Gap of a valence-bond solid of spin 3

An infinite chain repeats the sites A, B, of spins 3, 3. H = Σhᵢ has 2P(6) on AB and 3P(2) + P(3) + P(4) + P(5) + 3P(6) on BA, where P(J) projects two neighbours on total spin J. Bound the bulk gap Δ.

All bounds are rounded outwards (lower ones down, upper ones up). The percentage width comes from the printed bounds, as does the factor after “at least”, which is rounded down.

The ground state Ω has n = 1, 5 spin-½ singlets on AB, BA, which caps J at 5, 1, and is unique by the AKLT argument. With x = Sᵢ·Sᵢ₊₁:
AB: J = 0, 1, 2, 3, 4, 5, 6 has x = −12, −11, −9, −6, −2, 3, 9, so h = (x + 12)(x + 11)(x + 9)(x + 6)(x + 2)(x − 3)/3742200
BA: J = 0, 1, 2, 3, 4, 5, 6 has x = −12, −11, −9, −6, −2, 3, 9, so h = (x + 12)(x + 11)(239x⁴ − 1010x³ − 12705x² + 13500x + 93636)/2494800

Upper bounds. The single mode ΣuᵢSᵢᶻΩ is orthogonal to Ω. Sᵢᶻ raises a bond's total spin J by at most 1, so the bond costs K|uᵢ − uᵢ₊₁|², with K the product of the top J's probability, the mean squared matrix element and the first penalty. Correlations are ⟨SᵢᶻSⱼᶻ⟩ = (Sᵢ+1)(Sⱼ+1)/3 times −n/(n+2) for each bond between.
bond | J: probability | squared element | K | −n/(n+2)
AB | 0: 1/21, 1: 20/147, 2: 10/49, 3: 5/21, 4: 11/49, 5: 22/147 | 5 → 6: 13/22 | 26/147 | −1/3
BA | 0: 3/7, 1: 4/7 | 1 → 2: 5/2 | 30/7 | −5/7
For uᵢ = (−1)ⁱ a cell has energy 2624/147 and squared norm 88/3, so Δ ≤ 328/539. Optimizing a plane wave that alters Ω's matrix-product tensors on 1, 2 sites (16, 184 parameters, 0.2 s) gives Δ ≤ 0.324, 0.250 at a phase per cell of 0. On 1 site, waves with Sᶻ = 0, 1, 2 give 0.324, 0.324, 1.01.

On three sites the penalized spins of the two bonds overlap by 6j symbols. The lowest sectors of h₁ + h₂ with several states in which both bonds can be penalized:
sites | total spin | bond spins | overlaps | least nonzero level
ABA | 3 | 6 × 2,3,4,5,6 | [[5√65/84,√91/42,3√13/154,√143/924,1/924]] | 0.8012
ABA | 4 | 6 × 2,3,4,5,6 | [[√65/12,√1001/66,√195/66,√55/132,1/132]] | (E − 1)²(E − 3)(2904E³ − 17424E² + 22465E − 4719) = 0, E = 0.2604
ABA | 5 | 6 × 2,3,4,5,6 | [[√1430/66,√2002/66,3√10/22,√110/66,1/33]] | 1
ABA | 6 | 6 × 3,4,5,6 | [[√462/33,3√6/11,2√33/33,1/11]] | 1
ABA | 7 | 6 × 4,5,6 | [[2√17/11,√187/22,5/22]] | 1
ABA | 8 | 6 × 5,6 | [[√3/2,1/2]] | 2
BAB has the same least levels as ABA.
Over all sectors, listed or not, the nonzero levels are at least 0.2603 on ABA and BAB. As H² ≥ Σ(hᵢ + hᵢ₊₁)² − Σhᵢ², and h² is at most its largest weight times h, H² ≥ γH holds with γ, set by BA, equal to 0.2603 + 0.2603 − 3, which is not positive.

Lower bounds. Let εₘ be the least nonzero level of m consecutive terms with open ends. Terms more than 1 apart commute, so their products are ≥ 0, and ‖h‖ ≤ 3. Squaring the block and adding its translates, as Knabe did, then gives Δ ≥ (mεₘ − 3)/(m − 1), which no length below makes positive. More flexibly, a semidefinite program makes Σᵢⱼhᵢhⱼ/(m − |i − j|) − γΣhᵢ/m + Y⊗1 − 1⊗Y ≥ 0 on the block, where Y acts on the excited states of m − 1 terms, within each total spin. Over all translates Y cancels and only distant products are missing, so H² ≥ γH and Δ ≥ γ.
m | largest matrix | εₘ ≥ | its total spin and sites | unknowns in Y | γ | seconds
2 | 7 | 0.2603 | 4, ABA | 6 | fails (≈ −1.4) | 0.4
3 | 33 | 0.2275 | 3, ABAB | 188 | fails (≈ −0.034) | 0.4
4 | 189 | 0.2532 | 4, ABABA | 5778 | 0.185 | 53

What mattered at m = 4. Each version of that inequality is limited by a worst block state (uncertified), whose products at distance 0, 1, … add up to about the best γ, in units of its energy. With Y = 0 it has 17, 33, 33, 17% of its energy on successive terms (averaged over degenerate states), whereas Y forces equal shares, on average over where the block starts.
version | % of its energy in the leading parts of h | products by distance | γ
Y = 0 | AB(6): 54, BA(2): 29, BA(3): 15, BA(4): 2, the rest: <1 | 2.106, −2.616, 0.284, 0.010 | none
no products beyond distance 1 | AB(6): 53, BA(2): 30, BA(3): 14, BA(4): 3, the rest: <1 | 2.127, −2.578 | none
full | AB(6): 58, BA(2): 28, BA(3): 12, BA(4): 2, the rest: <1 | 2.139, −2.319, 0.344, 0.022 | 0.185

So 0.185 ≤ Δ ≤ 0.250, a width of 26% of the upper bound. The bound from the best explicit u above is too high by a factor of at least 2.4.